The hyperfine ground state of a vacancy with 21 nuclei

A spin 1, S₁, has H = Σ A S₁·I (model values, MHz) with 3 × ¹¹B (I = 3/2, A = 60), 3 × ¹⁴N (I = 1, A = 50), 3 × ¹⁴N (I = 1, A = 24), 6 × ¹¹B (I = 3/2, A = 15), 3 × ¹¹B (I = 3/2, A = 12) and 3 × ¹⁴N (I = 1, A = 3). Bound the lowest energy E₀.

Bounds are rounded outwards (lower ones down, upper ones up), term by term in the sums for δ. Errors come from the printed bounds.

E₀ is at least the sum of the minima of H's parts, and for spins a ≤ b a dot product lies between −a(b+1) and ab. Nucleus by nucleus, E₀ ≥ −3×60×1×(3/2 + 1) − 3×50×1×(1 + 1) − 3×24×1×(1 + 1) − 6×15×1×(3/2 + 1) − 3×12×1×(3/2 + 1) − 3×3×1×(1 + 1) = −1227.

Call the groups' total spins S₂ to S₇. A star of bonds has no sign problem, so by Perron–Frobenius the ground state has each at its largest size, K = 3×3/2 = 9/2 for S₂, 3×1 = 3 for S₃, 3×1 = 3 for S₄, 6×3/2 = 9 for S₅, 3×3/2 = 9/2 for S₆ and 3×1 = 3 for S₇. Lieb–Mattis gives its total spin, S = |9/2 + 3 + 3 + 9 + 9/2 + 3 − 1| = 26. The collinear state gives E₀ ≤ −1×(60×9/2 + 50×3 + 24×3 + 15×9 + 12×9/2 + 3×3) = −690, and group by group E₀ ≥ −60×1×(9/2 + 1) − 50×1×(3 + 1) − 24×1×(3 + 1) − 15×1×(9 + 1) − 12×1×(9/2 + 1) − 3×1×(3 + 1) = −854.

Slice the couplings into nested layers, each with one coupling to a sum of spins S(…):
  10 S₁·S₂ ≥ −10×1×(9/2 + 1) = −55
  26 S₁·S(2,3) ≥ −26×1×(15/2 + 1) = −221
  9 S₁·S(2,3,4) ≥ −9×1×(21/2 + 1) = −103.5
  3 S₁·S(2,3,4,5) ≥ −3×1×(39/2 + 1) = −61.5
  9 S₁·S(2…6) ≥ −9×1×(24 + 1) = −225
  3 S₁·S(2…7) ≥ −3×1×(27 + 1) = −84
So E₀ ≥ −750.

Split S₁ into 2 spins 1/2, and minimize each alone. For spin 1/2 and A > 0 the ground state has every group up and the central spin down, mixed with single flip-flops. Its energy is −ΣAK/2 − δ, where the secular equation reads δ = Σ A²K/(2ΣAK + 2δ − A). Here 2ΣAK = 1380 and A²K = 60²×9/2 = 16200, 50²×3 = 7500, 24²×3 = 1728, 15²×9 = 2025, 12²×9/2 = 648, 3²×3 = 27. The right side falls with δ, so upper and lower bounds alternate, starting from half the largest A:
  δ ≤ 30 gives δ ≥ 16200/1380 + 7500/1390 + 1728/1416 + 2025/1425 + 648/1428 + 27/1437 ≥ 11.73 + 5.39 + 1.22 + 1.42 + 0.45 + 0.01 = 20.22
  δ ≥ 20.22 gives δ ≤ 16200/1360.44 + 7500/1370.44 + 1728/1396.44 + 2025/1405.44 + 648/1408.44 + 27/1417.44 ≤ 11.91 + 5.48 + 1.24 + 1.45 + 0.47 + 0.02 = 20.57
  δ ≤ 20.57 gives δ ≥ 16200/1361.14 + 7500/1371.14 + 1728/1397.14 + 2025/1406.14 + 648/1409.14 + 27/1418.14 ≥ 11.901 + 5.469 + 1.236 + 1.44 + 0.459 + 0.019 = 20.524
  δ ≥ 20.524 gives δ ≤ 16200/1361.048 + 7500/1371.048 + 1728/1397.048 + 2025/1406.048 + 648/1409.048 + 27/1418.048 ≤ 11.903 + 5.471 + 1.237 + 1.441 + 0.46 + 0.02 = 20.532
So E₀ ≥ −2×(1380/4 + 20.532) = −731.064.

From above, couple spins of sizes a and b to c (a ⊗ b → c), step by step. In a coupled state Sᵢ acts as gᵢS(X) (projection theorem), with g = 1 at first. Joining X to Y adds the energy G times the product S(X)·S(Y), where G = Σ A gᵢgⱼ over the bonds between them:
  Align S(2,3,4,5) to 39/2: g = 2/13 for spin 3, 3/13 for spin 9/2 and 6/13 for spin 9.
  Align S(6,7) to 15/2: g = 2/5 for spin 3 and 3/5 for spin 9/2.
  S₁ with S(2,3,4,5), 1 ⊗ 39/2 → 37/2: product (360.75 − 2 − 399.75)/2 = −20.5, G = 60×(3/13) + 50×(2/13) + 24×(2/13) + 15×(6/13) = 418/13, energy −8569/13; g scales by (2 − 20.5)/360.75 = −2/39 and 41/39.
  S(1…5) with S(6,7), 37/2 ⊗ 15/2 → 26: product (702 − 360.75 − 63.75)/2 = 138.75, G = 12×(−2/39)×(3/5) + 3×(−2/39)×(2/5) = −28/65, energy −777/13.
So E₀ ≤ −8569/13 − 777/13 = −9346/13, with S = 26.

Diagonalizing 28 states certifies −730.76 ≤ E₀ ≤ −730.75 MHz. Measured from the upper end, and relative to the 40.75 that it gains below the collinear state, the errors are 1218% for nuclei, 302% for groups, 47% for layers, 0.77% for δ and 29% for the coupled state. At total Sᶻ = 26, ⟨Sᶻ⟩ ≈ −0.941 for S₁, 4.466 for S₂, 2.984 for S₃, 2.996 for S₄, 8.996 for S₅, 4.499 for S₆ and 3.000 for S₇.